Freezing one spin at a time: a lower bound for a C₁₄H₁₄ dianion with one hexagon in the Hubbard model

The neutral parent is C₁₄H₁₄, with the SMILES [CH2]C1=CC(=C(C=C)C=C)C=C([CH2])C1=C. Its 14 carbons, numbered in that order, have one π orbital each, and the 14 bonds are 1–2–…–7, 8–9, 10–11–12, 13–14, 2–13, 4–10, 5–8 and 11–13. The Hamiltonian is H = −t Σ hᵢⱼ + U Σ nᵢ↑nᵢ↓, where hᵢⱼ = Σσ (c†ᵢσ cⱼσ + h.c.) hops along a bond. Here t = 1 and U = 6, so energies are in units of t.

We bound E₀, the lowest energy of this finite lattice model with 16 π electrons, from below using only 14×14 matrices.

Bounds are rounded outwards (lower ones down, upper ones up), unless marked “about”. Gaps and percentages come from the printed numbers.

The Hückel levels are ±2.358, ±1.932, ±1.414, ±1.199, ±1, ±0.518 and 0 (twice), so 16 free electrons close a shell below a gap of 0.518. Minimizing the one-body part and the interaction separately gives about −4.84. From above, the best determinant found, with Sᶻ = 1, gives 5.589 and a matrix-product state of bond dimension 200 gives E₀ ≤ 3.440, a correlation energy of 2.149.

Every multiplet has a state with eight electrons of each spin. Write H = H↑ + H↓, where H↑ has the up spins' one-body terms and half of the interaction. The down electrons don't move in H↑ (a Falicov–Kimball model), so its minimum is found by freezing them on eight atoms, raising those by 3, and filling the lowest eight levels. H↓ has the same minimum. There are 3,003 patterns, in 1,019 symmetry classes, and all were bounded in interval arithmetic in 0.1 s. These are the lowest eight and the highest two. A bond is cut if just one of its ends holds a frozen electron.

frozen on | equivalent patterns | bonds cut | moving electrons there | energy ≥
{2, 4, 5, 6, 8, 11, 13, 14} | 1 | 8 | 2.44 | 0.7128
{2, 3, 4, 6, 8, 11, 13, 14} | 2 | 9 | 2.48 | 0.8178
{2, 3, 4, 5, 6, 8, 11, 14} | 2 | 9 | 2.48 | 0.8631
{1, 2, 4, 5, 6, 8, 11, 13} | 2 | 8 | 2.44 | 0.8963
{2, 4, 6, 7, 8, 11, 13, 14} | 2 | 10 | 2.53 | 0.9167
{1, 2, 4, 6, 8, 10, 11, 13} | 2 | 9 | 2.47 | 0.9182
{2, 4, 5, 7, 8, 11, 13, 14} | 2 | 9 | 2.47 | 0.9197
{2, 3, 4, 5, 6, 8, 11, 13} | 2 | 7 | 2.41 | 0.9456
{1, 3, 6, 7, 9, 10, 12, 14} | 2 | 9 | 2.69 | 2.4604
{1, 3, 5, 7, 9, 10, 12, 14} | 1 | 12 | 2.80 | 2.6819

With {2, 4, 5, 6, 8, 11, 13, 14} frozen, the filled levels are −0.965, −0.562, −0.368, −0.303, −0.212, 0, 1.456 and 1.666, and the next is 3.106. Before rounding, the filled levels add up to the table's first energy, so E₀ ≥ 2×0.7128 = 1.4256. That closes 76% of the distance from −4.84 to the upper bound and leaves 94% of the correlation energy.

Nothing yet makes the frozen and the moving electrons share one density, as the two spins do at Sᶻ = 0 in any multiplet. Adding Σ wᵢ(nᵢ↑ − nᵢ↓) to H↑ and subtracting it from H↓ leaves H unchanged, and keeps the halves mirror images. A moving electron now pays wᵢ and a frozen one −wᵢ. The table gives mean densities per spin and atom for the pattern above, each rounded on its own, and tuned values of w, with w₁ = 0.

equivalent atoms | frozen | moving | trial state | w
1, 12 | 0 | 0.94 | 0.55 | 0
2, 11 | 1 | 0.22 | 0.58 | −0.21
3, 10 | 0 | 0.90 | 0.61 | −0.1
4 | 1 | 0.23 | 0.59 | −0.19
5 | 1 | 0.55 | 0.64 | −0.18
6, 8 | 1 | 0.23 | 0.56 | −0.13
7, 9 | 0 | 0.94 | 0.55 | −0.03
13 | 1 | 0.53 | 0.55 | −0.2
14 | 1 | 0.24 | 0.53 | −0.01

lowest patterns now | bonds cut | filled levels' sum ≥ | Σw over the pattern | energy ≥
{1, 2, 3, 4, 5, 10, 12, 14} | 6 | 0.4891 | −0.79 | 1.2791
{1, 2, 3, 5, 10, 11, 12, 14} | 8 | 0.4711 | −0.81 | 1.2811
{1, 2, 3, 4, 5, 10, 12, 13} | 6 | 0.3057 | −0.98 | 1.2857
{1, 2, 3, 5, 10, 11, 12, 13} | 6 | 0.2862 | −1 | 1.2862
{1, 4, 6, 7, 8, 9, 12, 14} | 8 | 0.7675 | −0.52 | 1.2875
{1, 3, 5, 6, 7, 8, 9, 11} | 7 | 0.4779 | −0.81 | 1.2879

So E₀ ≥ 2×1.2791 = 2.5582, and the gap shrinks by 56%, to 41% of the correlation energy. For other U and electron numbers N the same steps give:

U | N | a lowest pattern at w = 0 | bonds cut | E₀ ≥ | with tuned w | E₀ ≤ (determinant)
−4 | 16 | {1, 3, 5, 7, 9, 10, 12, 13} | 14 | −41.142 | −40.576 | −38.447
0.5 | 16 | {2, 4, 5, 6, 8, 11, 13, 14} | 8 | −14.847 | −14.619 | −14.525
2 | 16 | {2, 4, 5, 6, 8, 11, 13, 14} | 8 | −9.572 | −8.829 | −7.638
4 | 16 | {2, 4, 5, 6, 8, 11, 13, 14} | 8 | −3.701 | −2.669 | −0.097
8 | 16 | {2, 4, 5, 6, 8, 11, 13, 14} | 8 | 6.151 | 7.292 | 10.482
16 | 16 | {2, 4, 5, 6, 8, 11, 13, 14} | 8 | 23.484 | 24.380 | 27.531
6 | 14 | {1, 3, 6, 8, 10, 12, 13} | 13 | −6.944 | −6.944 | −4.496
6 | 18 | {2, 3, 4, 5, 6, 8, 10, 11, 13} | 5 | 11.278 | 12.853 | 16.110